The ground-state spin of Ni₁₆ as a Möbius ladder with 8 rungs

All 16 sites are Ni²⁺ (s = 1). H = Σ J Sᵢ·Sⱼ over 24 bonds (model values, cm⁻¹):
J = 12 on the path 1–2–…–16, 1–9, 1–16, 2–10, 3–11, 4–12, 5–13, 6–14, 7–15, 8–16
Without diagonalizing, which total spin from 0 to 16 has the least energy E(S)? M is the total Sᶻ.

Bounds are rounded outwards (lower ones down, upper ones up). Differences and the percentage come from the printed bounds.

Lieb–Mattis fails on the loop 1–2–3–4–5–6–7–8–9–1, with its 9 antiferromagnetic bonds. A best collinear state turns 2, 4, 6, 8, 9, 11, 13, 15 down and frustrates 1–16, 8–9, for an energy −288 + 2×24 = −240 and |M| = 0. A matrix-product state certifies E(0) ≤ −354.67. Any sector with a lower bound above that is out.

Split H − 36M into solvable pieces and their symmetry images, whose minima add up to a lower bound. S(A) sums the spins on the sites A, and a ⊗ b → c gives the sizes of two spins and of their sum. M′ is a piece's own M:
  6 S₁·S₂ − 6M′ is least at 1 ⊗ 1 → 0: 6×(−2) − 6×0 = −12 [16 images]
  6 S(1,8)·S(9,16) − 12M′ is least at 2 ⊗ 2 → 1: 6×(−5) − 12×1 = −42 [8 images]
Bonds in several pieces get their full J: 2×6 = 12 on 1–2, 1–9 (and bonds equivalent by symmetry). The pieces' fields total 2×12 + 2×6 = 36 on every site. The sum is −16×12 − 8×42 = −528, so at M = S, E(S) ≥ −528 + 36S. That reaches −354.67 at S ≈ 4.81, and excludes S ≥ 5.

A moment bound minimizes ⟨H⟩ requiring only ⟨O†O⟩ ≥ 0 for spin polynomials O of a given degree (at degree 3, scalars and vectors on connected sites), and that S² acts as S(S+1) in the moments used. Optimality adds two facts about a sector's lowest state: ⟨[H, Sᵢ·Sⱼ×Sₖ]⟩ = 0, and ⟨[O, [H, O]]⟩ ≥ 0 for O = Σ c Sᵢ·Sⱼ. Certified bounds on E(S) (costs are for S = 0), with a dash where one wasn't run:
S | multiplets | degree 1 (8 moments, <0.1 s) ≥ | degree 2 (284, 0.4 s) ≥ | + optimality (284, 0.7 s) ≥ | + degree 3 (912, 3 s) ≥ | trial ≤
0 | 227,475 | −546.77 | −360.80 | −359.32 | −355.97 | −354.67
1 | 625,992 | −542.39 | −356.23 | −354.68 | −351.52 | −346.78
2 | 877,320 | −533.62 | −346.88 | – | – | –
3 | 945,504 | −520.46 | −332.57 | – | – | –
4 | 854,880 | −502.92 | −313.25 | – | – | –
The spins not listed are already excluded.

Degree 1 removes none; degree 2 removes S = 2, 3 and 4; optimality removes none; degree 3 removes S = 1. E(0) is enclosed to 1.3 cm⁻¹ (0.37% of 354.67). So the ground state has S = 0, as the collinear state suggests. The lowest level of another spin lies between −351.52 + 354.67 = 3.15 and −346.78 + 355.97 = 9.19 cm⁻¹ higher.

Uncertified, symmetrized ⟨Sᵢ·Sⱼ⟩ at S = 0 in the last relaxation (trial state in brackets), for one bond of each symmetry class: −1.18 (−1.17) on 1–2, −1.34 (−1.35) on 1–9.